Glauber dynamics of the Ising model with mixed couplings in a field on the tetragonal lattice

Every site of the tetragonal lattice (each site has 4 in-plane bonds and 2 interlayer bonds) has a spin + or −. A configuration's weight has a factor 5/4 per in-plane bond with equal spins, 5/6 per interlayer bond with equal spins and 3 per +. At rate 1 each site is redrawn given the rest. Bound the generator's least nonzero decay rate Δ, for all large periodic systems whose sides are multiples of 6 cells.

All bounds and ranges are rounded outwards (lower limits down, upper ones up). The percentage width comes from the printed bounds.

Dobrushin's bound. A one-site difference between two coupled copies heals at rate 1. It spreads to a neighbour no faster than its influence, the total variation by which it changes that neighbour's law. So Δ ≥ 1 − Σ influence. Throughout, outside neighbours are treated as independent, even if shared or adjacent, which only adds cases. A site's law, as one neighbour (the partner) changes, with one row for each value of its odds:
other neighbours | odds +:− without the partner | P(+) if the partner is +, − | influence (decimals rounded up)
in-plane bond (largest only):
in-plane ++−, interlayer ++ | 125:48 | 625/817, 25/37 | 0.0894
in-plane ++−, interlayer +− | 15:4 | 75/91, 3/4 | 27/364
in-plane +−−, interlayer ++ | 5:3 | 25/37, 4/7 | 27/259
in-plane +−−, interlayer +− | 12:5 | 3/4, 48/73 | 27/292
in-plane +−−, interlayer −− | 432:125 | 108/133, 1728/2353 | 0.0777
in-plane −−−, interlayer ++ | 16:15 | 4/7, 64/139 | 108/973
in-plane −−−, interlayer +− | 192:125 | 48/73, 768/1393 | 0.1063
in-plane −−−, interlayer −− | 6912:3125 | 1728/2353, 27648/43273 | 0.0955
interlayer bond (largest only):
in-plane +++−, interlayer + | 125:32 | 625/817, 75/91 | 0.0592
in-plane +++−, interlayer − | 45:8 | 75/91, 27/31 | 132/2821
in-plane ++−−, interlayer + | 5:2 | 25/37, 3/4 | 11/148
in-plane ++−−, interlayer − | 18:5 | 3/4, 108/133 | 33/532
in-plane +−−−, interlayer + | 8:5 | 4/7, 48/73 | 44/511
in-plane +−−−, interlayer − | 288:125 | 48/73, 1728/2353 | 0.0769
in-plane −−−−, interlayer + | 128:125 | 64/139, 768/1393 | 0.0909
in-plane −−−−, interlayer − | 4608:3125 | 768/1393, 27648/43273 | 0.0876
With the largest influences rounded up, 1 − (4·108/973 + 2·0.0909) gives Δ ≥ 0.374.

Pairs. Minus the generator is a sum H of projectors hₓ = 1 − (conditional average over site x), which commute unless adjacent, so H² ≥ H + Σ{h,h′} over bonds. Also {h,h′} ≥ −c(h + h′), with c the two sites' maximal correlation given the rest. The largest distinct values:
bond | their odds without each other | joint weights | c²
in-plane | 16:15, 16:15 | [[256,192], [192,225]] | 20736²/(448·417·448·417) = 11664/946729
interlayer | 128:125, 128:125 | [[16384,19200], [19200,15625]] | 0.00826
So the largest c on each bond equals the largest influence, and this gains nothing on Dobrushin.

The coefficient of h may depend on the other sites, which h leaves alone. An exact check shows {h,h′} + ah + a′h′ ≥ 0 with these a, listed by the site's odds without its partner, for partner +, −:
interlayer bond: 3125:512 → 0.04, 0.11; 4608:3125 → 0.06, 0.15; 1125:128 → 0.03, 0.09; 125:32 → 0.05, 0.13; 288:125 → 0.06, 0.15; 128:125 → 0.05, 0.14; 45:8 → 0.04, 0.11; 5:2 → 0.06, 0.14; 18:5 → 0.05, 0.13; 8:5 → 0.06, 0.15
in-plane bond: 3125:768 → 0.1, 0.01; 6912:3125 → 0.13, 0.05; 375:64 → 0.08, 0; 432:125 → 0.11, 0.02; 135:16 → 0.08, −0.01; 192:125 → 0.16, 0.07; 125:48 → 0.12, 0.03; 15:4 → 0.1, 0.02; 27:5 → 0.09, 0; 16:15 → 0.2, 0.09; 5:3 → 0.15, 0.06; 12:5 → 0.13, 0.04
Over its bonds, a site's a add up, for example, to 2·0.04 + 4·0.1 = 0.48 amid in-plane ++++, interlayer ++; 2·0.05 + 0.01 + 3·0.12 = 0.47 amid in-plane +++−, interlayer ++; 0.13 + 0.04 + 0 + 3·0.1 = 0.47 amid in-plane +++−, interlayer +−; 2·0.06 + 2·0.03 + 2·0.15 = 0.48 amid in-plane ++−−, interlayer ++; 0.14 + 0.05 + 2·0.02 + 2·0.13 = 0.49 amid in-plane ++−−, interlayer +−; 2·0.06 + 0.2 + 3·0.06 = 0.5 amid in-plane +−−−, interlayer ++; 0.06 + 0.15 + 0.16 + 3·0.04 = 0.49 amid in-plane +−−−, interlayer +−. The largest possible sum is 0.5, so Δ ≥ 0.5.

Clusters. A semidefinite program shares the products in H² among the bonds and the connected sets of k sites, so that each set's Σb{h,h′} + Σah is ≥ 0 for every boundary. Then Δ ≥ 1 − Σa, summed over the sets that contain a site.
k | shapes | boundary cases | Δ ≥ (each a constant) | Δ ≥ (each a depends on the neighbours) | unknowns in the latter | seconds
2 | 2 | 133 | 0.374 | 0.548 | 44 | 0.1
3 | 3 | 2070 | 0.383 | 0.558 | 213 | 5
Without the positive products of non-neighbours, k = 3 gives 0.553.

Upper bound. Δ ≤ ⟨H²⟩/⟨H⟩ for any test function. Take Σεₓuₓ, with u = 1, −1 on +, − and ε changing sign across interlayer bonds only. With dₓ = hₓuₓ, the ratio is 1 + 2Σ_bonds Re(ε*ε′)⟨dd′⟩/Σ_sites |ε|²⟨d²⟩. Each average lies between its extremes over all boundary conditions of a surrounding patch:
patch | ⟨d²⟩ | ⟨dd′⟩ in-plane | ⟨dd′⟩ interlayer | Δ ≤
12 sites (0.05 s) | 0.513 to 0.764 | −0.0675 to −0.0316 | 0.0247 to 0.0511 | 0.770
14 sites (0.07 s) | 0.526 to 0.743 | −0.067 to −0.0332 | 0.0249 to 0.0488 | 0.755
20 sites (2 s) | 0.572 to 0.708 | −0.0642 to −0.0375 | 0.0264 to 0.0441 | 0.714
Per cell, the last is 1 + (−4·0.0375 − 2·0.0264)/(0.708). So 0.558 ≤ Δ ≤ 0.714, a width of 22% of the upper bound.